Two atoms in a one-dimensional trap with a point barrier

Atoms A and B of masses 1 and 1 move on a continuous line, each in a harmonic trap with ħ = ω = 1, at whose centre sits a fixed point barrier C. Pairs repel by gδ(x − x′), with g(AB) = 0.5, g(AC) = 2 and g(BC) = 10. E is the lowest level of even parity.

Bounds are rounded outwards (lower ones down, upper ones up); a tiny safety margin can shift even round values. Gaps come from the printed numbers.

In mass-scaled coordinates this is a plane oscillator, where a pair of reduced mass μ makes a δ line of strength γ = g√μ: 0.5√(1/2) = 0.35355 for AB, 2√1 = 2.0000 for AC and 10√1 = 10.000 for BC. Each ordering fills a wedge of angle φ, with cos²φ = (1/2) × 1/1² = 1/2 (45.00°) for BAC, cos²φ = (1/2) × 1/1² = 1/2 (45.00°) for ABC and φ = 90° for ACB. Free levels are 1, 3, 3, 3, 5, 5, 5, 5, …, and hard cores on all three pairs give 1 + 180°/90.00° in ACB, so 1 ≤ E ≤ 3.

In the free state with (0, 0) quanta along and across AB, √π V = 0.35355 + 2.0000 + 10.000 ≈ 12.354, so first order estimates 1 + 12.354/√π = 7.970, beyond even the hard-core value.

Weinstein weakens each line by letting it act on only n Hermite modes. With G their free resolvent, each negative eigenvalue of 1/γ + G(ε) is a level lifted above ε. Take ε = 2.25 and the mode exp(−x²/2), which leaves 1.75 for the motion across. On one line G = Γ(−0.625)/2Γ(−0.125) = 0.21754. Between lines √π G = Σⱼ C(2j, j) 4⁻ʲ cos²ʲφ/(2j + 1 − ε):
AB and AC: −1/1.25 + (1/4)/0.75 + (3/32)/2.75 + (5/128)/4.75 + (35/2048)/6.75 + …, so the whole series gives G = −0.23718
AB and BC: −1/1.25 + (1/4)/0.75 + (3/32)/2.75 + (5/128)/4.75 + (35/2048)/6.75 + …, so G = −0.23718
AC and BC: −1/1.25, so G = −0.45135.
On AB, AC and BC, 1/γ + G = [[2.82843 + 0.21754, −0.23718, −0.23718], [−0.23718, 0.50000 + 0.21754, −0.45135], [−0.23718, −0.45135, 0.10000 + 0.21754]], with eigenvalues −0.011, 1.01 and 3.08. Of one free level under 2.25, none can stay, so E ≥ 2.25. At 2.3, [[3.093, −0.206, −0.206], [−0.206, 0.764, −0.434], [−0.206, −0.434, 0.364]] lifts zero of one, too few.

Rayleigh–Ritz with polynomials in each wedge's polar coordinates gives upper bounds. Gaps are relative to the shift from 1, about 1.57.
n | trial functions | lower | upper | gap | time
1 | 7 | 2.25 | 2.67 | 27% | 0.11 s
2 | 19 | 2.540 | 2.576 | 2.3% | 0.11 s
4 | 61 | 2.5674 | 2.5732 | 0.37% | 0.15 s
8 | 127 | 2.5717 | 2.5731 | 0.089% | 0.21 s
16 | 271 | 2.57269 | 2.57310 | 0.026% | 0.44 s
32 | 433 | 2.57297 | 2.57310 | 0.0083% | 1.2 s
So 2.57297 ≤ E ≤ 2.57310. Eight modes give 2.474 without AB (whose trial ⟨V⟩ is 0.065), 1.982 without AC (whose trial ⟨V⟩ is 0.266) and 1.709 without BC (whose trial ⟨V⟩ is 0.093).

The same methods enclose the other low levels of this symmetry.
level | free | bounds (lower at n = 8) | all cores hard
second | 3 | [3.162330, 3.162387] | 1 + 180°/45.00° ≈ 5.000 in BAC
third | 3 | [4.36476, 4.36516] | 1 + 180°/45.00° ≈ 5.000 in ABC
fourth | 3 | [4.4883, 4.4922] | 3 + 180°/90.00° ≈ 5.000 in ACB
fifth | 5 | [5.000000, 5.000001] | 1 + 360°/90.00° ≈ 5.000 in ACB
sixth | 5 | [5.14207, 5.14220] | 3 + 180°/45.00° ≈ 7.000 in BAC

Scaling all couplings:
g(AB), g(AC), g(BC) | lower at n = 16 | upper
0.05, 0.2, 1 | 1.513572 | 1.513605
0.25, 1, 5 | 2.24899 | 2.24932
1, 4, 20 | 2.80478 | 2.80510
5, 20, 100 | 2.96598 | 2.96614